Is Seidl's plan optimal for three electrons with a softened Coulomb repulsion?

On a continuous line, the unit cells from x = 0 to 10 have constant densities ρ = A 0.1, B 0.1, C 0.2, D 0.2, E 0.2, F 0.3, G 0.4, H 0.4, J 0.5, K 0.6. Pairs at distance d repel with w = 1/√(d² + 20.25). V is the least mean repulsion of any plan, a joint distribution of the 3 positions with density ρ.

Bounds on V are rounded outwards (lower ones down, upper ones up), and percentages come from the printed numbers. Numbers after “at least” are rounded down, and those after “within” up, as is the constant κ.

With ∫xρ = 19.5 and ∫x²ρ = 147.00, the mean d² of a pair is at most (147.00 − 380.25/3) ≈ 20.3, which would need a fixed centre of mass. As w is falling and convex in d², V ≥ 0.471.

The running totals of ρ are 0.1, 0.2, 0.4, 0.6, 0.8, 1.1, 1.5, 1.9, 2.4, 3. Seidl's plan puts particles where they reach t, t + 1 and t + 2, for t uniform in (0, 1), moving linearly through
t | positions | repulsion, at the unrounded positions
0 | 0, 5.67, 8.2 | 0.439
0.1 | 1, 6, 8.4 | 0.460
0.2 | 2, 6.25, 8.6 | 0.484
0.4 | 3, 6.75, 9 | 0.503
0.5 | 3.5, 7, 9.17 | 0.514
0.6 | 4, 7.25, 9.33 | 0.525
0.8 | 5, 7.75, 9.67 | 0.548
0.9 | 5.33, 8, 9.83 | 0.554
1 | 5.67, 8.2, 10 | 0.560
Integrating over t gives V ≤ 0.5116776. The plan would be optimal if w were convex in d, but w is concave below d ≈ 3.18. The tangent at d = 5.73 stays under w down to 0, and using it on that stretch makes w convex and gives V ≥ 0.4960788. The two differ because neighbours come within 1.80.

A plan on cell centres becomes a continuous one, with the same distances, when all particles slide together across their cells. This one gives V ≤ 0.5104:
probability | cells | d | repulsion, rounded
0.1 | AGJ | 6, 8, 2 | 0.1333 + 0.1089 + 0.2031 = 0.4453
0.1 | BGK | 5, 8, 3 | 0.1487 + 0.1089 + 0.1849 = 0.4425
0.2 | CHJ | 5, 6, 1 | 0.1487 + 0.1333 + 0.2169 = 0.4989
0.1 | DHK | 4, 6, 2 | 0.1661 + 0.1333 + 0.2031 = 0.5025
0.1 | DJJ | 5, 5, 0 | 0.1487 + 0.1487 + 0.2222 = 0.5196
0.1 | EGK | 2, 5, 3 | 0.2031 + 0.1487 + 0.1849 = 0.5367
0.1 | EHK | 3, 5, 2 | 0.1849 + 0.1487 + 0.2031 = 0.5367
0.1 | FFK | 0, 4, 4 | 0.2222 + 0.1661 + 0.1661 = 0.5544
0.1 | FGK | 1, 4, 3 | 0.2169 + 0.1661 + 0.1849 = 0.5679

For a lower bound, take any plan and round each coordinate up or down at random, independently and without bias, to a mesh of spacing h. That adds a variance of h²/6 on average, so if w″ ≤ κ the repulsion rises by at most κh²/6 for each pair, or κh²/2 in all. Here w″ peaks at d² = 30.375, and κ = 0.00223 suffices. Whatever the plan, each cell's weight goes equally to its ends, giving node occupations m. So for any potential u on the nodes, the rounded plan costs at least the mesh bound, Σmu + min(repulsion − Σu), minimized over all their configurations. For h = 1, with an optimal u rounded:
x = 0, 1, 2, 3, 4, 5, 6, 7, 8, 9, 10: m = 0.05, 0.1, 0.15, 0.2, 0.2, 0.25, 0.35, 0.4, 0.45, 0.55, 0.3; u = 0, 0.0228, 0.0493, 0.0799, 0.1141, 0.1497, 0.1724, 0.1773, 0.1724, 0.1504, 0.1148
Rounded down, Σmu is 0.4119 and the minimum is 0.09478, with particles at 4, 8 and 9.

Finer meshes, with upper bounds from sliding plans across cells of side h (the best of which stands for V in gap/V), give
h | nodes | mesh bound | κh²/2, rounded up | V ≥ | V ≤ | gap/V | time
1 | 11 | 0.5066 | 0.0012 | 0.5054 | 0.5104 | 0.98% | 0.02 s
1/2 | 21 | 0.50788 | 0.00028 | 0.50760 | 0.50874 | 0.22% | 0.02 s
1/4 | 41 | 0.508170 | 0.000070 | 0.508100 | 0.508373 | 0.054% | 0.03 s
1/8 | 81 | 0.508242 | 0.000018 | 0.508224 | 0.508295 | 0.014% | 0.08 s
1/16 | 161 | 0.5082620 | 0.0000044 | 0.5082576 | 0.5082747 | 0.0034% | 0.4 s
1/32 | 321 | 0.5082666 | 0.0000011 | 0.5082655 | 0.5082701 | 0.00091% | 3 s

In the finest mesh plan, particles can coincide, and the centre of mass has variance 0.34, against 0.87 in Seidl's. A particle's mean distance to its nearest neighbour, by its cell, is (uncertified)
cell | A | B | C | D | E | F | G | H | J | K
Seidl's plan | 5.33 | 4.62 | 4.00 | 3.50 | 3.00 | 2.59 | 2.30 | 2.00 | 2.25 | 2.00
mesh plan | 5.98 | 5.26 | 5.28 | 4.17 | 2.41 | 0.54 | 1.87 | 1.50 | 0.94 | 2.83

The best of these bounds are 0.5082655 ≤ V ≤ 0.5082701, so Seidl's plan is too high by at least 0.67%. Changing the range in w = 1/√(d² + s), and taking the better of the mesh h = 1/16 and the bounds from Seidl's plan:
s | V ≥ | V ≤ | Seidl's plan | which is
2.25 | 0.818678 | 0.818711 | 0.818711 | within 0.0041%, but not proved optimal
6.25 | 0.696716 | 0.696773 | 0.696902 | too high by at least 0.018%
49 | 0.37038 | 0.37040 | 0.37353 | too high by at least 0.84%
182.25 | 0.21167 | 0.21168 | 0.21261 | too high by at least 0.43%